20 + 6 + 4 unequal charges on the sphere S² with the Riesz repulsion 1/r²

30 classical particles lie on the unit sphere in ℝ³: 20 of kind A with charge q = 1, 6 of kind B with charge q = 3 and 4 of kind C with charge q = 4. A pair at chord distance r has the energy qq′ times 1/r². Enclose the lowest total energy E₀.

Bounds are rounded outwards (lower ones down, upper ones up). Unless stated otherwise, gaps come from the printed bounds.

With t = x·y = 1 − r²/2, two unit charges have f(t) = 1/(2 − 2t). The zonal polynomials of S² are P₁ = t, P₂ = (3t² − 1)/2, P₃ = (5t³ − 3t)/2, P₄ = (35t⁴ − 30t² + 3)/8, … By the addition theorem, Σ_ij z_i z_j P_k(t_ij) ≥ 0 for any weights z.

First take z = q. Then any h = Σ c_k P_k ≤ f with c₁, c₂, … ≥ 0 gives E₀ ≥ [2916c₀ − 138h(1)]/2, as Σq = 54 and Σq² = 138. That is the Delsarte–Yudin problem for M = 486/23 ≈ 21.13 equal particles. If their low multipoles vanished, a particle's partners would have Σ t^j = M⟨t^j⟩ − 1, with the uniform average ⟨t^j⟩, that is −1, 6.0435, −1, 3.2261, −1, 2.0186, … The best h of degree m touches f at the nodes t of their Gauss or Radau rule, with weights w, and proves 69 Σ w f. The table skips some m, and uses the unrounded t and w.
m | t (w) | f(t) | lower bound
1 | −0.050 (20.13) | 0.4763 | 661
2 | −1 (4.99), 0.264 (15.14) | 0.2500, 0.6790 | 795
3 | −0.604 (9.9), 0.487 (10.23) | 0.3117, 0.9753 | 901
4 | −1 (2.17), −0.343 (10.06), 0.584 (7.9) | 0.2500, 0.3724, 1.202 | 951.1
5 | −0.798 (5.27), −0.096 (8.61), 0.646 (6.24) | 0.2781, 0.4562, 1.414 | 981.2
7 | −0.933 (2), −0.572 (5.56), 0.053 (7.13), 0.673 (5.45) | 0.2586, 0.3180, 0.5277, 1.529 | 992.0

A single h touches f at the same t for all pairs, whatever their charges. Instead give pairs of the kinds a and b their own h_ab = c_ab + Σ G_k[a, b] P_k ≤ f. If the matrices G_k are positive semidefinite, each multipole term T_k = ½ Σ_ij q_i q_j G_k[a_i, a_j] P_k(t_ij) is nonnegative, and E is a constant plus Σ_pairs qq′(f − h_ab) + Σ T_k. A certificate of degree 3, checked in interval arithmetic, is
h_AA = 0.7496 + 1.061 P₁ + 0.762 P₂ + 0.466 P₃
h_AB = 0.7451 + 0.97 P₁ + 0.655 P₂ + 0.342 P₃
h_AC = 0.7402 + 0.933 P₁ + 0.609 P₂ + 0.299 P₃
h_BB = 0.7324 + 0.889 P₁ + 0.564 P₂ + 0.252 P₃
h_BC = 0.7241 + 0.854 P₁ + 0.524 P₂ + 0.219 P₃
h_CC = 0.7156 + 0.821 P₁ + 0.488 P₂ + 0.193 P₃
The G_k pass an exact positivity test, with determinants 1.9×10⁻⁷, 7.5×10⁻⁷, 4.5×10⁻⁷. The constant is qq′c_ab for each pair, less ½q² Σ_k G_k[a, a] for each particle:
E₀ ≥ 190 × 0.7496 + 360 × 0.7451 + 320 × 0.7402 + 135 × 0.7324 + 288 × 0.7241 + 96 × 0.7156 − 10 × 2.289 − 27 × 1.705 − 32 × 1.502 = 906.6474.

Semidefinite programs give the best certificates. The middle columns are the dual optimum's nearest shell with at least 0.05 partners, as t (partners), and are uncertified.
degree | A around A | A around B | A around C | B around B | B around C | C around C | lower bound | seconds
1 | 0.009 (19) | −0.029 (20) | −0.048 (20) | −0.068 (5) | −0.088 (6) | −0.108 (3) | 662 | 0.1
2 | 0.343 (15.11) | 0.292 (14.57) | 0.266 (14.35) | 0.236 (4.24) | 0.208 (4.18) | 0.18 (2.76) | 797 | 0.1
3 | 0.584 (10.36) | 0.52 (9.04) | 0.489 (10.25) | 0.45 (3.39) | 0.415 (2.65) | 0.378 (1.92) | 907 | 0.2
6 | 0.806 (5.07) | 0.72 (3.72) | 0.673 (6.27) | 0.611 (3.06) | 0.553 (0.96) | 0.487 (1.75) | 1016.9 | 0.4
9 | 0.844 (2.28) | 0.747 (5.21) | 0.715 (6.6) | 0.604 (1.31) | 0.553 (1.36) | 0.065 (2.52) | 1031.52 | 0.6
15 | 0.839 (2.06) | 0.757 (5.02) | 0.722 (6.83) | 0.632 (1.29) | 0.582 (0.57) | 0.136 (1.87) | 1033.42 | 1.2
24 | 0.839 (2.04) | 0.757 (5.04) | 0.722 (6.81) | 0.632 (1.26) | 0.58 (0.58) | 0.135 (1.88) | 1033.43 | 2.7

The best of 800 numerical descents (point group C1) has its nearest pairs in these ranges (up to four in a row).
pairs | t (partners) | energy of all such pairs
A around A | 0.87 to 0.82 (2.4), 0.58 to 0.38 (3.1), 0.31 to −0.08 (5.2), −0.15 (0.1) | 164.76
A around B | 0.79 to 0.69 (4.33), 0.44 to 0.23 (3.17), 0.09 to −0.28 (5.5), −0.34 to −0.68 (4.17) | 286.85
A around C | 0.75 to 0.64 (6.25), 0.38 to 0.25 (3.25), −0.02 to −0.66 (8.5), −0.78 (0.25) | 276.45
B around B | 0.69 to 0.56 (2), 0.23 to 0.17 (1.33), −0.1 (0.33), −0.26 to −0.3 (0.67) | 110.29
B around C | 0.63 to 0.57 (0.5), 0.22 to 0.08 (2), −0.12 (0.25), −0.39 (0.25) | 137.73
C around C | 0.58 (0.5), 0.18 to 0.08 (1.5), 0.01 (0.5), −0.68 (0.5) | 59.40
So 1033.43 ≤ E₀ ≤ 1035.48. Relative to the upper bound, the gap is 4.2% with a single h of degree 7, and with matrices 36% at degree 1, 23% at 2, 12% at 3, 1.8% at 6, 0.38% at 9, 0.20% at 15 and 0.20% at 24.

From unrounded values, the last gap comes from T₂ (13%), f − h on AB pairs (10%), f − h on AA pairs (9%), f − h on AC pairs (9%) and other terms, each no larger (59% in all). In the degree-24 certificate, the top eigenvectors of G₁, G₂, …, times the charges, weight a C 3.13, 2.7, 2.23, 1.73, 1.2, 0.64, 0.05, −0.57 times as much as an A, against the charge ratio 4.